Is there a bond in the 12oδ state of LiHe⁴⁺?

An electron in ℝ³ has H = −½Δ − 3/r_A − 2/r_B in atomic units, with A and B fixed R apart. In ξ = (r_A+r_B)/R and η = (r_B−r_A)/R, the level that becomes 12o in the united atom, 12oδ, has axial angular momentum m = 2, no node in ξ and 9 nodes in η. With its energy E(R), does W = E + 6/R have a well, or dip under its limit at infinite R?

Bounds are rounded outwards (lower ones down, upper ones up), with distances after "good to" rounded up. The percentage and the limit on t come from the printed numbers, and are rounded down.

The levels 3dδ, 4fδ, … differ only in η nodes and never cross. At large R the first 9 go to A's n = 3 to 8 and B's n = 3 to 5, so 12oδ ends at −1/18 on B (in a tie B's state is lower, as it feels the larger neighbour), with n = 6 and parabolic numbers n₁ = 0, n₂ = 3. There W ≈ −1/18 + 3/R − 81/(2R²) − 513/(2R³) (uncertified), which repels at long range through the charges 3 and 1 of the fragments.

With E = −2p²/R², 2r_Ar_B(H−E) is the sum of X = −∂(ξ²−1)∂ + 4/(ξ²−1) + p²(ξ²−1) − 5Rξ on ξ > 1 and Y = −∂(1−η²)∂ + 4/(1−η²) + p²(1−η²) − Rη on |η| < 1. X's lowest eigenvalue α and Y's tenth β grow with p and cancel at the level, so 12oδ lies above a trial energy exactly when α + β > 0 there. On Laguerre and Legendre series, X and Y are diagonal plus a sum of squares. Dropping the squares beyond a cut gives exact floors under α and β, and zeroing the coefficients beyond it gives ceilings. At R = 103, cuts at N Laguerre and L Legendre terms give:
N | L | W ≥ | W ≤ | above −1/18?
2 | 11 | −0.2164 | −0.0133 | undecided
2 | 13 | −0.1423 | −0.0194 | undecided
2 | 15 | −0.1120 | −0.0239 | undecided
2 | 17 | −0.0720 | −0.0283 | undecided
3 | 19 | −0.0503 | −0.0307 | yes
3 | 21 | −0.0310 | −0.0308 | yes

By the virial theorem the product RE falls as R grows, with slope −⟨−½Δ⟩. So a floor under E at R keeps W ≥ −1/18 inwards as far as (RE + 6)/(−1/18). From R = 250:
E(250) ≥ −0.0683, so RW ≥ 250×(−0.0683) + 6 = −11.075, good to 200.
E(200) ≥ −0.0717, so RW ≥ 200×(−0.0717) + 6 = −8.34, good to 151.
E(151) ≥ −0.0774, so RW ≥ 151×(−0.0774) + 6 = −5.6874, good to 103.
E(103) ≥ −0.0892, so RW ≥ 103×(−0.0892) + 6 = −3.1876, good to 58.
E(58) ≥ −0.114, so RW ≥ 58×(−0.114) + 6 = −0.612, good to 12.
E(12) ≥ −0.0888, so RW ≥ 12×(−0.0888) + 6 = 4.9344, which isn't negative.
These 6 steps (80 ms) prove W ≥ −1/18 for all R ≤ 250. They exclude neither a well above −1/18 nor one beyond 250. The 3/R alone would allow steps of 3/(1/18) ≈ 54; the first is 50, and the shortest but the last 45.

At R = 103, E ≤ −0.08911 lies at least 0.0335 under −1/18, which is at least 57.5% of the repulsion 6/103. Multiplying both charges by t and dividing R by t multiplies E by t² and the repulsion by t³, so 12oδ would dip under its limit for t < 0.575.